The bottom of a frustrated band on an infinite decorated chain of four sites per cell

The operator cᵢ† puts a particle on site i. H is the sum of h over all shifts of the site numbers by multiples of 4. Enclose the lowest one-particle energy E₀ for
  (a) h = (−c₁†c₂ + c₁†c₆ + 2c₂†c₃ + c₃†c₄ + c₄†c₅ + 2c₄†c₆ + c₄†c₇ + h.c.) + c₁†c₁ + c₄†c₄
  (b) h = (c₁†c₂ + c₁†c₆ − c₂†c₃ − 2c₃†c₄ − 2c₄†c₅ − 2c₄†c₆ − 2c₄†c₇ + h.c.) + 2c₁†c₁ + c₂†c₂ + 2c₃†c₃
  (c) h = (−c₁†c₂ − c₁†c₆ − 2c₂†c₃ + c₃†c₄ − 2c₄†c₅ − c₄†c₆ − c₄†c₇ + h.c.) + c₁†c₁ + c₃†c₃ + c₄†c₄
  (d) h = (2c₁†c₂ − c₁†c₆ − 2c₂†c₃ − c₃†c₄ + 2c₄†c₅ − c₄†c₆ + 2c₄†c₇ + h.c.) + 2c₃†c₃ + 2c₄†c₄

Bounds are rounded outwards (lower ones down, upper ones up). Percentages come from the rounded numbers as printed.

(a) For amplitudes that gain a phase z = exp(ik) per cell, H becomes
  [1, −1 + z, 0, z⁻¹]
  [−1 + z⁻¹, 0, 2, 2z⁻¹]
  [0, 2, 0, 1 + z⁻¹]
  [z, 2z, 1 + z, 1]
Making every hopping negative can only lower E₀, as replacing ψ by |ψ| shows. The least ratio Hψ/ψ of any positive ψ is then a lower bound (Barta). With all hoppings negative and z = 1, (3, 5, 4, 4) goes to (−11, −22, −18, −17), so E₀ ≥ −9/2 = −4.5.

With the true signs, and x = cos k in [−1, 1], the leading minors of H + 3.5 are
  4.5
  2x + 13.75 ≥ 11.75, least at x = −1
  7x + 30.125 ≥ 23.125, least at x = −1
  −12x² + 50x + 66.8125 ≥ 4.8125, least at x = −1
The last is never negative and the others are positive, so by Sylvester's criterion E₀ ≥ −3.5. But det(H + 3.4) = −12x² + 48.8x + 52.7216 is −8.0784 at x = −1, so a level lies below −3.4.

Hence −3.5 ≤ E₀ ≤ −3.4, a gap of 2.6% of the upper bound's depth below the spectrum's mean (at 1/2). Numerically (uncertified) E₀ ≈ −3.4641, so the upper bound has 64% of the slack.

(b) Now H(z) is
  [2, 1 + z, 0, −2z⁻¹]
  [1 + z⁻¹, 1, −1, −2z⁻¹]
  [0, −1, 2, −2 − 2z⁻¹]
  [−2z, −2z, −2 − 2z, 0]
With all hoppings negative and z = 1, (3, 4, 4, 6) goes to (−14, −18, −20, −30), so E₀ ≥ −5.

With the true signs, the leading minors of H + 4.2 are
  6.2
  −2x + 30.24 ≥ 28.24, least at x = 1
  −12.4x + 181.288 ≥ 168.888, least at x = 1
  32x² − 262x + 240.7696 ≥ 10.7696, least at x = 1
So E₀ ≥ −4.2. But det(H + 4.1) = 32x² − 250.9x + 200.8711 is −18.0289 at x = 1, so a level lies below −4.1.

Hence −4.2 ≤ E₀ ≤ −4.1, a gap of 1.9% of the upper bound's depth below the spectrum's mean (at 5/4). Numerically E₀ ≈ −4.1638, so the upper bound has 64% of the slack.

(c) Now H(z) is
  [1, −1 − z, 0, −2z⁻¹]
  [−1 − z⁻¹, 0, −2, −z⁻¹]
  [0, −2, 1, 1 − z⁻¹]
  [−2z, −z, 1 − z, 1]
With all hoppings negative and z = 1, (6, 8, 6, 7) goes to (−24, −31, −24, −25), so E₀ ≥ −4.

With the true signs, the leading minors of H + 3.2 are
  4.2
  −2x + 11.44 ≥ 9.44, least at x = 1
  −8.4x + 31.248 ≥ 22.848, least at x = 1
  12x² − 8.4x + 3.3616 ≥ 1.8916, least at x = 0.35
So E₀ ≥ −3.2. But det(H + 3.1) = 12x² − 8.2x − 9.0749 is −10.4549 at x = 0.3, so a level lies below −3.1.

Hence −3.2 ≤ E₀ ≤ −3.1, a gap of 2.6% of the upper bound's depth below the spectrum's mean (at 3/4). Numerically E₀ ≈ −3.1855, so the upper bound has 86% of the slack.

(d) Now H(z) is
  [0, 2 − z, 0, 2z⁻¹]
  [2 − z⁻¹, 0, −2, −z⁻¹]
  [0, −2, 2, −1 + 2z⁻¹]
  [2z, −z, −1 + 2z, 2]
With all hoppings negative and z = 1, (8, 8, 5, 6) goes to (−36, −40, −24, −27), so E₀ ≥ −5.

With the true signs, the leading minors of H + 3.9 are
  3.9
  4x + 10.21 ≥ 6.21, least at x = −1
  23.6x + 44.639 ≥ 21.039, least at x = −1
  32x² + 136.08x + 121.2701 ≥ 17.1901, least at x = −1
So E₀ ≥ −3.9. But det(H + 3.8) = 32x² + 128.32x + 96.0016 is −0.3184 at x = −1, so a level lies below −3.8.

Hence −3.9 ≤ E₀ ≤ −3.8, a gap of 2.1% of the upper bound's depth below the spectrum's mean (at 1). Numerically E₀ ≈ −3.8019, so the lower bound has 98% of the slack.